Bending Li₂He⁷⁺

In shape I: Nuclei 1–3, of charges 3, 3, 2, are fixed in the xy plane with R₁₂ = 1.6, R₂₃ = 1.6 and an angle of 60° at 2, which the x axis bisects. The angle opens to 90° in II, 120° in III, 150° in IV and 170° in V. An electron in ℝ³ has H = −½Δ − Σ Zᵢ/rᵢ in atomic units, Zᵢ being the 3 charges and rᵢ its distances to them. How do I, II, III, IV and V rank by the ground energy E, and by E + U with the nuclear repulsion U?

Bounds are rounded outwards (lower ones down, upper ones up). Differences and the percentage come from the printed bounds.

First, each one's point group, its repulsion, and the upper bound from an atomic orbital exp(−Zᵢrᵢ) on the best site:
I (C₂v): U = 21/1.6 = 13.125. Site 1 feels the potential 5/1.6 ≈ 3.13, and gives E ≤ −7.62.
II (Cs): U = 15/1.6 + 6/√5.12 is in [12.0266, 12.0267]. Site 2 feels the potential 5/1.6 ≈ 3.13, and gives E ≤ −7.62.
III (Cs): U = 15/1.6 + 6/√7.68 is in [11.5400, 11.5401]. Site 2 is as in II.
IV (Cs): U = 15/1.6 + 6/3.090963 is in [11.3161, 11.3162]. Site 2 is as in II.
V (Cs): U = 15/1.6 + 6/3.187823 is in [11.2571, 11.2572]. Site 2 is as in II.

By Lieb's monotonicity theorem, E can't fall if none of the 3 distances shrinks.
E(I) ≤ E(II): going from one to the other stretches R₁₃ from 1.6 to 2.26.
E(II) ≤ E(III): going from one to the other stretches R₁₃ from 2.26 to 2.77.
E(III) ≤ E(IV): going from one to the other stretches R₁₃ from 2.77 to 3.09.
E(IV) ≤ E(V): going from one to the other stretches R₁₃ from 3.09 to 3.19.

Write E = −k²/2. Relative to −½Δ + k²/2, each k/rᵢ has the eigenvalue 1/n on the nth shell of Sturmians (hydrogen orbitals with exponent k) about its site. Raising these to 1/(N+1) past shell N can only strengthen the attraction, and dropping them only weaken it, so finite matrices enclose E (Birman–Schwinger). The table has these enclosures, and how many of the 10 pairs they order.
N | I | II | III | IV | V | by E | by E+U | time
2 | [−11.0, −5.4] | [−11.0, −5.2] | [−11.0, −5.2] | [−11.0, −5.2] | [−11.0, −5.2] | 0 | 0 | 0.1 s
4 | [−8.54, −7.29] | [−8.45, −6.93] | [−8.42, −6.76] | [−8.41, −6.67] | [−8.41, −6.65] | 0 | 0 | 0.1 s
6 | [−8.16, −7.68] | [−8.01, −7.47] | [−7.97, −7.40] | [−7.95, −7.37] | [−7.94, −7.36] | 0 | 6 | 0.2 s
8 | [−8.05, −7.82] | [−7.89, −7.62] | [−7.84, −7.56] | [−7.82, −7.53] | [−7.81, −7.52] | 1 | 7 | 0.4 s
12 | [−7.990, −7.910] | [−7.817, −7.725] | [−7.763, −7.666] | [−7.739, −7.639] | [−7.74, −7.63] | 4 | 9 | 3.0 s

N = 12 leaves open IV/V in E + U. The ground state is invariant under its point group, and the same shells give a floor ρ under the second invariant level. So an invariant Gaussian trial function with variance σ² has Temple's E ≥ ⟨H⟩ − σ²/(ρ − ⟨H⟩).
IV: 246 functions (3.5 s) give E ≤ ⟨H⟩ ≤ −7.69875 and σ² ≤ 0.00141; with ρ = −7.04, E(IV) ≥ −7.69875 − 0.00141/0.65875 ≥ −7.7009.
V: 246 functions (3.6 s) give E ≤ ⟨H⟩ ≤ −7.69212 and σ² ≤ 0.00153; with ρ = −7.03, E(V) ≥ −7.69212 − 0.00153/0.66212 ≥ −7.6945.

With the best bounds above, the differences in E are II − I in [0.09, 0.27], III − II in [0.00, 0.16] (0 by Lieb), IV − III in [0.000, 0.065] (0 by Lieb) and V − IV in [0.0042, 0.0088]. So I < II ≤ III ≤ IV < V. The widest enclosure is 45% of the least difference between I and V, 0.2155. The differences in E + U are IV − V in [0.0501, 0.0549], III − IV in [0.159, 0.224], II − III in [0.33, 0.49] and I − II in [0.83, 1.01]. So V < IV < III < II < I.